Lattice gas on the stretched triangular lattice, with a hard core, V₂ and V₄

The infinite stretched triangular lattice consists of the integer points (x, y) with x + y even, with metric R² = x² + 5y². Each site has an occupation n = 0 or 1, and H = Σ V nᵢnⱼ, counting each pair once, with couplings labelled by symmetry class. No two particles may form a pair of class 1.

class | R² | example | pairs per site
1 | 4 | (0,0) to (2,0) | 1
2 | 6 | (0,0) to (1,1) | 2
4 | 16 | (0,0) to (4,0) | 1

Bound the least energy per site E₀ at each density θ from 0 to close packing, for (V₂, V₄) = (5, 1), (−4, 1), (4, −1) and (3, −2).

With spatial averages θ = ⟨n⟩ and P = ⟨nᵢnⱼ⟩, the energy per site is E = 2V₂P₂ + V₄P₄. An inequality that holds in every state of a small cluster can be averaged over all the cluster's symmetry images. That makes it a linear constraint on these moments in any configuration, periodic or not. Below, a, b, c, … are the values on a cluster's sites, in order, and brackets give the classes of their pairs. Coexisting domains of two structures attain the chord between their points (θ, E). Kanamori's method proves a chord to be E₀ by writing E minus the chord as a sum of nonnegative terms.

For (5, 1), E = 10P₂ + P₄. A search of periodic cells suggests these structures, with moments (θ, P₂, P₄):
I: the empty lattice; (0, 0, 0); E = 0
II: particles only where x ≡ 0 mod 3 (3-site cell); (1/3, 0, 0); E = 0
III: particles only where x − y ≡ 0 mod 4 (2-site cell); (1/2, 1/4, 1/2); E = 3

Chord I–II is exact, as E = 10P₂ + P₄ ≥ 0.
On the straight row a (−2,0), b (0,0), c (2,0) [ab, bc excluded; ac in class 4], the integer N = a+b+c has ⟨N⟩ = 3θ and ⟨N²⟩ = 3θ + 2P₄, so (N−1)(N−2) ≥ 0 gives L₁ = 1 − 3θ + P₄ ≥ 0.
On the triangle a (0,0), b (2,0), c (1,1) [ab excluded; ac, bc in 2], (a+b+c−1)(a+b+c−2) ≥ 0 gives L₂ = 1 − 3θ + 2P₂ ≥ 0.
Chord II–III is exact, as E − (18θ − 6) = L₁ + 5L₂ ≥ 0.
On (0,0), (4,0) [in class 4], L₃ = ⟨b(1−a)⟩ = θ − P₄ ≥ 0.
Also 1/2 − θ = (1/2)L₁ + (1/2)L₃, so III is close-packed.

So at chemical potential μ the ground state has θ = 1/3 for 0 < μ < 18. A linear program at fixed θ also bounds E₀, starting from the range that the one-site moment leaves each term alone (Fréchet's inequalities). The table gives its bound at the θ of II and III as larger clusters are admitted, and the worst gap there, relative to |E| = 3 of III.

θ | 1/3 | 1/2 | gap
each term alone (Fréchet) | 0 | 0 | 100%
plus L on ≤ 3 sites | 0 | 3 | 0

For (−4, 1), E = −8P₂ + P₄. The candidates are:
I: θ = 0, E = 0
IV: particles only where x − y ≡ 0 mod 3 (3-site cell); (1/3, 1/6, 0); E = −4/3
III: θ = 1/2, E = −3/2

On the sites of L₂, (a+b−c)(a+b−c−1) ≥ 0 gives L₄ = θ − 2P₂ ≥ 0.
Chord I–IV is exact, as E + 4θ = 4L₄ + P₄ ≥ 0.
Chord IV–III is exact, as E − (−θ − 1) = L₁ + 4L₄ ≥ 0.
So θ = 1/3 for −4 < μ < −1. At θ = 1/2 the linear program's bound, with Fréchet's inequalities always kept, drops from −3/2 to −2 without L₁ and −7/2 without L₄. No other single L matters there.

For (4, −1), E = 8P₂ − P₄. The candidates are:
I: θ = 0, E = 0
V: particles only at (0,0), with periods (4,0), (2,2) (4-site cell); (1/4, 0, 1/4); E = −1/4
II: θ = 1/3, E = 0
III: θ = 1/2, E = 3/2

Chord I–V is exact, as E + θ = L₃ + 8P₂ ≥ 0.
On a (−2,0), b (0,0), c (2,0), d (−1,1), e (1,1) [ab, bc, de excluded; ad, bd, be, ce in 2; ac in 4], L₅ = ⟨(1−b)(1−c)(1−d)(1−e) + ad(1−c) + c(1−a)(1−d)⟩ = 1 − 3θ + 4P₂ − P₄ ≥ 0.
Chord V–II is exact, as E − (3θ − 1) = L₅ + 4P₂ ≥ 0.
Chord II–III is exact, as E − (9θ − 3) = 2L₂ + L₅ ≥ 0.
So θ = 1/4 for −1 < μ < 3 and θ = 1/3 for 3 < μ < 9.

For (3, −2), E = 6P₂ − 2P₄. The candidates are:
I: θ = 0, E = 0
V: θ = 1/4, E = −1/2
III: θ = 1/2, E = 1/2

Chord I–V is exact, as E + 2θ = 2L₃ + 6P₂ ≥ 0.
Chord V–III is exact, as E − (4θ − 3/2) = (1/2)L₃ + (3/2)L₅ ≥ 0.
So θ = 1/4 for −2 < μ < 4.

The searches whose results were kept took 0.01 s, with candidate clusters and inequalities already listed.